XY dimer with a uniform cavity mode

With Pauli matrices X, Y, Z, and no cut-off on the quanta, whose energy is the unit,
H = h + a†a + gV(a + a†), g = 1,
h = −0.5(X₁X₂ + Y₁Y₂),
V = X₁ + X₂.
Enclose the lowest energy E.

Bounds, which may include a small safety margin, are rounded outwards (lower ones down, upper ones up). Gaps come from the printed numbers.

h has the lowest level −1.000. With |A|² = A†A, dropping |a + gV|² leaves h − V² ≥ −5.000, where
V² = 2 + 2X₁X₂.
The bound ignores the commutators
C = [h, V] = i(Y₁Z₂ + Z₁Y₂),
D = [V, C] = 4(Y₁Y₂ − Z₁Z₂),
C†C = 2 + 2X₁X₂.

Eigenstates have ⟨[H, Va]⟩ = ⟨(C − V)a − gV²⟩ = 0. Adding cg times this and its adjoint turns the square into |a + g(1 − c)V − gcC|², and leaves h − g²[(1 + c²)V² − c(1 − c)D + c²C†C]. Its lowest level, a lower bound on E for any c, is at least −4.847 at c = 0.02, −4.775 at 0.03, −4.641 at 0.05, −4.801 at 0.1 and −5.201 at 0.15 (near the best of eleven values tried, 9 ms in all). For c = 0.05 the operator is
h − 1.0025V² + 0.0475D − 0.0025C†C = −2.01 − 2.51X₁X₂ − 0.31Y₁Y₂ − 0.19Z₁Z₂.

The adiabatic bound works with the coordinate q = (a + a†)/2 instead. The zero-point energy of an oscillator of frequency κ gives a†a ≥ (1 − κ²)q² − (1 − κ)/2, and what is left can be minimized at each q. The lowest level of h + 2qV is concave in q, so it lies above its chords, and its slope is at most 4 in size. At q = 0, ±0.4, …, ±2.4 it is at least −1.001, −2.177, −3.739, −5.326, −6.92, −8.516, −10.114. With κ = 0.05 the worst piece is −0.526 − 3.995q + 0.9975q² − 0.475, at q ≈ 2.003, so E ≥ −5.002. A finer and wider grid gives −5.001 at κ = 0.05, and a coherent state at q = 2 gives E ≤ −4.515.

Ritz gives −2.236 with 1 quantum, −2.999 with 2, −3.896 with 4, −4.456 with 8 and −4.516922 with 16. From below, E ≥ x if every 4×4 pivot Fₙ = h + n − x − (n + 1)g²VFₙ₊₁⁻¹V is positive, where a completed square shows Fₙ ≥ n/2 for large n. With that and Ritz at 37 quanta, E is in [−4.5169337, −4.5169336] (80 ms). Relative to the shift from h's level (≈ 3.52) the gaps are 14% (square), 3.5% (commutator) and 14% (adiabatic).

uncertified means | h | V² | D | C†C
lowest level at c = 0 | −1.00 | 4.00 | 8.00 | 4.00
at c = 0.05 | −1.00 | 4.00 | 8.00 | 4.00
Ritz state, with ⟨a†a⟩ ≈ 4.0 | −0.53 | 4.00 | 0.54 | 4.00

As g varies, with the lower bounds on the left:
g | square | commutator (c) | adiabatic (κ) | E | coherent state
0.25 | −1.250 | −1.188 (0.25) | −1.251 (0.6) | [−1.134, −1.133] | −0.999
0.5 | −2.000 | −1.751 (0.25) | −2.001 (0.25) | [−1.648, −1.647] | −1.562
0.75 | −3.250 | −2.891 (0.1) | −3.251 (0.1) | [−2.788, −2.787] | −2.777
1 | −5.000 | −4.641 (0.05) | −5.001 (0.05) | [−4.517, −4.516] | −4.515
1.5 | −10.000 | −9.541 (0.03) | −10.005 (0.05) | [−9.508, −9.507] | −9.506
2 | −17.000 | −16.641 (0.02) | −17.004 (0) | [−16.504, −16.503] | −16.503